Order of two Bloch levels at k = (1/2, 1/2, 0) in a base-centred orthorhombic lattice with space group Cmcm

A particle in the infinite continuum has H = −∇² + V, with

V = 0.4 C₁ + 0.6 C₂
C₁ = cos x cos y
C₂ = cos x sin y sin z

The coordinates are the phases bᵢ·r of the conventional cell's reciprocal basis, so ∇² = ∂x² + 1.5∂y² + 2∂z², with energies in units of ħ²b₁²/2m. Reciprocal vectors G = (h, j, l) have integer entries with h + j even, and |G|² = h² + 1.5j² + 2l².

At Bloch vector k = (1/2, 1/2, 0), sector A is even under (x, y, z) → (−x, −y, −z) and (x, y, −z + π). Sector B is even under (x, y, −z + π), and odd under (−x, −y, −z). Bound their lowest levels, E_A and E_B, and Δ = E_B − E_A.

Bounds are rounded outwards (lower ones down, upper ones up). Percentages, and bounds on Δ for this V, come from the printed numbers.

Term by term V ≥ −(0.4×1 + 0.6×1) = −1, and subdividing the cell proves V ≥ v = −0.722.

Sector A has symmetrized waves of kinetic energy 0.625, 2.625, 2.625, …, of which twelve are needed.

function | kinetic energy t | mean square
f₁ = cos(x/2 + y/2) | 0.625 | 1/2
f₂ = cos(3x/2 − y/2) | 2.625 | 1/2
f₃ = sin(x/2 + y/2) sin z | 2.625 | 1/4
f₄ = cos(x/2 − 3y/2) | 3.625 | 1/2
f₅ = sin(3x/2 − y/2) sin z | 4.625 | 1/4
f₆ = cos(3x/2 + 3y/2) | 5.625 | 1/2
f₇ = sin(x/2 − 3y/2) sin z | 5.625 | 1/4
f₈ = sin(3x/2 + 3y/2) sin z | 7.625 | 1/4
f₉ = cos(x/2 + y/2) cos 2z | 8.625 | 1/4
f₁₀ = cos(3x/2 − y/2) cos 2z | 10.625 | 1/4
f₁₁ = cos(x/2 − 3y/2) cos 2z | 11.625 | 1/4
f₁₂ = cos(3x/2 + 3y/2) cos 2z | 13.625 | 1/4

C₁f₁ = (1/4) f₁ + (1/4) f₂ + (1/4) f₄ + (1/4) f₆
C₂f₁ = (1/4) f₃ − (1/4) f₅ − (1/4) f₇ + (1/4) f₈
Vf₁ = 0.1 f₁ + 0.1 f₂ + 0.15 f₃ + 0.1 f₄ − 0.15 f₅ + 0.1 f₆ − 0.15 f₇ + 0.15 f₈
C₁f₃ = −(1/4) f₃ + (1/4) f₅ − (1/4) f₇ + (1/4) f₈
C₂f₃ = (1/8) f₁ + (1/8) f₂ − (1/8) f₄ − (1/8) f₆ − (1/8) f₉ − (1/8) f₁₀ + (1/8) f₁₁ + (1/8) f₁₂
Vf₃ = 0.075 f₁ + 0.075 f₂ − 0.1 f₃ − 0.075 f₄ + 0.1 f₅ − 0.075 f₆ − 0.1 f₇ + 0.1 f₈ − 0.075 f₉ − 0.075 f₁₀ + 0.075 f₁₁ + 0.075 f₁₂

So f₁ has energy θ = 0.625 + 0.1 = 0.725, and squared couplings (after normalization) w₂ = 0.1² = 0.01, w₃ = 0.15²/2 = 0.01125, w₄ = 0.1² = 0.01, w₅ = 0.15²/2 = 0.01125, w₆ = 0.1² = 0.01, w₇ = 0.15²/2 = 0.01125 and w₈ = 0.15²/2 = 0.01125. Orthogonal to f₁ and f₃, H ≥ t + v ≥ 2.625 − 0.722 = 1.903. So E = 0.6958 is a lower bound if the Schur complement of H − E on f₁ and f₃ is nonnegative. Each other function lowers that by at most the product of its couplings over t + v − E, which leaves 1/2 × [[a, b], [b, c]], with
a = 0.0292 − 0.01/1.2072 − 0.01/2.2072 − 0.01125/3.2072 − 0.02125/4.2072 − 0.01125/6.2072 ≥ 0.00601
c = 0.9146 − 0.005625/1.2072 − 0.005625/2.2072 − 0.005/3.2072 − 0.010625/4.2072 − 0.005/6.2072 − 0.0028125/7.2072 − 0.0028125/9.2072 − 0.0028125/10.2072 − 0.0028125/12.2072 ≥ 0.9013
|b| = |0.075 − 0.0075/1.2072 + 0.0075/2.2072 + 0.0075/3.2072 − 0.0075/6.2072| ≤ 0.07332
As a > 0 and ac ≥ b², E_A ≥ 0.6958. From above, f₁ + u f₃ has energy (0.725 + 0.15 u + 1.2625 u²)/(1 + 0.5 u²), and u = −0.083 gives E_A ≤ 0.7188.

Sector B starts at t = 0.625, 2.625, 2.625, …, of which twelve are needed.

function | t | mean square
g₁ = sin(x/2 + y/2) | 0.625 | 1/2
g₂ = sin(3x/2 − y/2) | 2.625 | 1/2
g₃ = cos(x/2 + y/2) sin z | 2.625 | 1/4
g₄ = sin(x/2 − 3y/2) | 3.625 | 1/2
g₅ = cos(3x/2 − y/2) sin z | 4.625 | 1/4
g₆ = sin(3x/2 + 3y/2) | 5.625 | 1/2
g₇ = cos(x/2 − 3y/2) sin z | 5.625 | 1/4
g₈ = cos(3x/2 + 3y/2) sin z | 7.625 | 1/4
g₉ = sin(x/2 + y/2) cos 2z | 8.625 | 1/4
g₁₀ = sin(3x/2 − y/2) cos 2z | 10.625 | 1/4
g₁₁ = sin(x/2 − 3y/2) cos 2z | 11.625 | 1/4
g₁₂ = sin(3x/2 + 3y/2) cos 2z | 13.625 | 1/4

C₁g₁ = −(1/4) g₁ + (1/4) g₂ − (1/4) g₄ + (1/4) g₆
C₂g₁ = (1/4) g₃ + (1/4) g₅ − (1/4) g₇ − (1/4) g₈
Vg₁ = −0.1 g₁ + 0.1 g₂ + 0.15 g₃ − 0.1 g₄ + 0.15 g₅ + 0.1 g₆ − 0.15 g₇ − 0.15 g₈
C₁g₃ = (1/4) g₃ + (1/4) g₅ + (1/4) g₇ + (1/4) g₈
C₂g₃ = (1/8) g₁ − (1/8) g₂ − (1/8) g₄ + (1/8) g₆ − (1/8) g₉ + (1/8) g₁₀ + (1/8) g₁₁ − (1/8) g₁₂
Vg₃ = 0.075 g₁ − 0.075 g₂ + 0.1 g₃ − 0.075 g₄ + 0.1 g₅ + 0.075 g₆ + 0.1 g₇ + 0.1 g₈ − 0.075 g₉ + 0.075 g₁₀ + 0.075 g₁₁ − 0.075 g₁₂

Here θ = 0.625 − 0.1 = 0.525, and w₂ = 0.1² = 0.01, w₃ = 0.15²/2 = 0.01125, w₄ = 0.1² = 0.01, w₅ = 0.15²/2 = 0.01125, w₆ = 0.1² = 0.01, w₇ = 0.15²/2 = 0.01125 and w₈ = 0.15²/2 = 0.01125. Keeping g₁ and g₃, with E = 0.4985 below 2.625 − 0.722:
a = 0.0265 − 0.01/1.4045 − 0.01/2.4045 − 0.01125/3.4045 − 0.02125/4.4045 − 0.01125/6.4045 ≥ 0.00533
c = 1.11325 − 0.005625/1.4045 − 0.005625/2.4045 − 0.005/3.4045 − 0.010625/4.4045 − 0.005/6.4045 − 0.0028125/7.4045 − 0.0028125/9.4045 − 0.0028125/10.4045 − 0.0028125/12.4045 ≥ 1.10106
|b| = |0.075 + 0.0075/1.4045 − 0.0075/2.4045 − 0.0075/3.4045 + 0.0075/6.4045| ≤ 0.07619
As a > 0 and ac ≥ b², E_B ≥ 0.4985. From above, g₁ + u g₃ has energy (0.525 + 0.15 u + 1.3625 u²)/(1 + 0.5 u²), and u = −0.068 gives E_B ≤ 0.5199.

So far −0.2203 ≤ Δ ≤ −0.1759, which already puts B lower. Now let P project on a sector's n functions of least kinetic energy, listed above or not. Ritz's upper bound ignores the rest. Schur's lower bound keeps the couplings to them, but lowers V to −0.722 among them. Aronszajn's lowers W = V + 0.722 ≥ 0 to WP(PWP)⁻¹PW, and also bounds the second level, which Temple's inequality needs.

sector | n | Ritz (upper) | Schur | Aronszajn | Temple | (upper − best lower)/splitting | time
A | 1 | 0.725 | 0.692 | 0.693 | 0.661 | 16% | 5 ms
A | 3 | 0.715 | 0.699 | 0.699 | 0.682 | 8.0% | 4 ms
A | 7 | 0.7033 | 0.7016 | 0.7016 | 0.6972 | 0.85% | 5 ms
A | 18 | 0.7017979 | 0.7017910 | 0.7017911 | 0.7017452 | 0.0034% | 6 ms
A | 41 | 0.70179147 | 0.70179140 | 0.70179140 | 0.70179078 | 3.5×10⁻⁵% | 9 ms
B | 1 | 0.525 | 0.495 | 0.497 | 0.470 | 14% | 5 ms
B | 3 | 0.515 | 0.500 | 0.500 | 0.487 | 7.5% | 5 ms
B | 7 | 0.5047 | 0.5027 | 0.5027 | 0.4985 | 1.0% | 5 ms
B | 18 | 0.5029205 | 0.5029144 | 0.5029144 | 0.5028798 | 0.0031% | 6 ms
B | 41 | 0.50291481 | 0.50291473 | 0.50291473 | 0.50291407 | 4.0×10⁻⁵% | 9 ms

Hence −0.19887674 ≤ Δ ≤ −0.19887659, and B is lower. Among all the levels at this k (uncertified), E_A is band 2 and E_B is band 1.

First-order perturbation theory gives Δ = −0.2. Second order gives 0.725 − 0.02125/2 − 0.01/3 − 0.01125/4 − 0.02125/5 − 0.01125/7 ≈ 0.70237 for A, which is provably too high, by about 0.29% of |Δ|. For B it gives 0.525 − 0.02125/2 − 0.01/3 − 0.01125/4 − 0.02125/5 − 0.01125/7 ≈ 0.50237, which is provably too low, by about 0.27% of |Δ|.

With λV in place of V, second order predicts Δ ≈ −0.2 λ.

λ | predicted | certified Δ
−1 | 0.200 | [0.198, 0.199]
0.25 | −0.0500 | [−0.0500, −0.0499]
0.5 | −0.100 | [−0.0999, −0.0998]
1 | −0.200 | [−0.199, −0.198]
2 | −0.400 | [−0.391, −0.390]
4 | −0.800 | [−0.710, −0.709]